Sturmian bounds for LiH₄⁶⁺ as a piece of the diamond lattice

Nuclei 1–5, of charges 3, 1, 1, 1, 1, are fixed at (0,0,1), (1,1,0), (1,3,2), (2,2,1) and (3,1,2), in units of 0.6/√3. An electron in ℝ³, at distances r₁, …, r₅ from them, has H = −½Δ − 3/r₁ − 1/r₂ − 1/r₃ − 1/r₄ − 1/r₅ in atomic units. We enclose its ground energy E.

Bounds are rounded outwards (lower ones down, upper ones up), and the ratios Mv/v up for E's lower bound and down for its upper one. Gaps and percentages of −E come from the printed bounds.

The point group Cs makes the sites within {3,5} equivalent. The table gives the distances Rᵢⱼ, the potential of the other charges Zⱼ, and ⟨H⟩ (rounded up) in each nucleus's own 1s orbital. Distances, overlaps and matrices are shown rounded, but used unrounded.
site | to 1 | to 2 | to 3 | to 4 | to 5 | Σ Zⱼ/Rᵢⱼ | 1s energy
1 | 0 | 0.6 | 1.15 | 0.980 | 1.15 | 4.43 | −8.78
2 | 0.6 | 0 | 0.980 | 0.6 | 0.980 | 8.71 | −5.42
3 | 1.15 | 0.980 | 0 | 0.6 | 0.980 | 6.32 | −4.88
4 | 0.980 | 0.6 | 0.6 | 0 | 0.6 | 8.06 | −5.29
Site 1 gives E ≤ −8.78, and merging all 7 units of charge gives E ≥ −24.5.

In the inner product of −½Δ + k²/2, k/rᵢ = Σₙ Pᵢₙ/n, where Pᵢₙ projects on the n² Sturmians of shell n about site i (hydrogen orbitals, all with exponent k). So H ≥ −k²/2 exactly when K = Σ ZᵢPᵢₙ/n is at most k (Birman–Schwinger). Past shell N, replacing 1/n by 1/(N+1) raises K and gives a lower bound on E, while replacing it by 0 gives an upper bound. As Σₙ Pᵢₙ = 1, either leaves a finite matrix.

For N = 1, K ≤ 3.5 + ½Σ ZᵢPᵢ₁, and that sum's nonzero eigenvalues are those of Mᵢⱼ = S(Rᵢⱼ)Zⱼ, with the overlap S(R) = (1+kR)e^(−kR). For a positive v, the top one lies between the least and greatest (Mv)ᵢ/vᵢ (Collatz–Wielandt). At k = 5.1, S(0.6) = 0.190, S(0.980) = 0.041 and S(1.15) = 0.020. Here are M, with its columns summed over equivalent sites, and a v:
M | 1 | 2 | 3,5 | 4 | v | Mv/v
1 | 3 | 0.190 | 0.039 | 0.041 | 2 | 3.136
2 | 0.571 | 1 | 0.081 | 0.190 | 1 | 2.414
3 | 0.059 | 0.041 | 1.041 | 0.190 | 1 | 1.389
4 | 0.122 | 0.190 | 0.381 | 1 | 1 | 1.815
So K ≤ 3.5 + 3.136/2 ≤ 5.1, and E ≥ −13.005.
For the upper bound, K ≥ Σ ZᵢPᵢ₁. At k = 3.3, S(0.6) = 0.411, S(0.980) = 0.167 and S(1.15) = 0.108. Here are M, with its columns summed over equivalent sites, and a v:
M | 1 | 2 | 3,5 | 4 | v | Mv/v
1 | 3 | 0.411 | 0.216 | 0.167 | 7 | 3.313
2 | 1.234 | 1 | 0.334 | 0.411 | 4 | 3.449
3 | 0.324 | 0.167 | 1.167 | 0.411 | 1 | 4.927
4 | 0.501 | 0.411 | 0.823 | 1 | 2 | 3.986
So K reaches 3.313 ≥ 3.3, and E ≤ −5.445.

More shells, with k tuned, give these bounds in interval arithmetic. Only functions invariant under Cs are needed, as the ground state is positive.
N | functions | tail 7/(N+1) | lower | upper | gap/(−E) | time
1 | 4 | 7/2 | −12.7 | −5.6 | 77% | 50 ms
2 | 17 | 7/3 | −10.2 | −7.5 | 29% | 30 ms
3 | 44 | 7/4 | −9.54 | −8.59 | 10% | 30 ms
4 | 90 | 7/5 | −9.37 | −8.94 | 4.7% | 40 ms
6 | 259 | 1 | −9.27 | −9.11 | 1.7% | 90 ms
8 | 564 | 7/9 | −9.233 | −9.159 | 0.81% | 0.4 s
12 | 1742 | 7/13 | −9.216 | −9.188 | 0.30% | 4.6 s
From N = 8 to 12 the gap falls like N^−2.4. The upper bound passes site 1's −8.78 by N = 4. An uncertified Ritz calculation in 260 Gaussians gives −9.205.

A cut only misprices the weight beyond it. Here, uncertified, are the N = 12 trial state's weights ⟨Pᵢₙ⟩ in percent, the Gaussians' ⟨1/rᵢ⟩ = −∂E/∂Zᵢ, and the same derivative of the N = 2 lower bound.
site | n=1 | 2 | 3 | 4 | 5 | n>5 | ⟨1/rᵢ⟩ | at N=2
1 | 77.3 | 17.5 | 4.2 | 0.6 | 0.2 | 0.2 | 2.80 | 3.78
2 | 30.2 | 45.0 | 14.5 | 3.8 | 2.0 | 4.5 | 1.88 | 1.99
3 | 3.8 | 17.5 | 32.8 | 22.8 | 7.6 | 15.5 | 1.03 | 1.39
4 | 11.5 | 28.8 | 30.4 | 13.2 | 5.3 | 10.8 | 1.32 | 1.51
So ⟨−½Δ⟩ ≈ −9.205 + 3×2.80 + 1.88 + 2×1.03 + 1.32 ≈ 4.5. Cutting only some sites from 8 shells to 2 drops the lower bound from −9.233 to −9.739 for {3,5} (5.5% of −E), −9.387 for {4} (1.7%), −9.294 for {2} (0.66%) and −9.246 for {1} (0.14%).

Multiplying every length by t, at N = 8, with the nuclear repulsion U ≥ 21.34/t:
t | E | gap/(−E) | E + U at least
0.25 | [−17.596, −17.582] | 0.080% | 67.7
0.5 | [−13.169, −13.144] | 0.19% | 29.5
0.75 | [−10.722, −10.679] | 0.40% | 17.7
1 | [−9.233, −9.159] | 0.81% | 12.1
1.25 | [−8.28, −8.15] | 1.6% | 8.79
1.5 | [−7.65, −7.46] | 2.5% | 6.57
2 | [−6.90, −6.56] | 5.2% | 3.77
E rises with t (Lieb–Simon), so each row's lower bound holds out to the next, starting from −24.5 at t = 0. That keeps E + U above Li²⁺'s −4.5 for all t ≤ 2.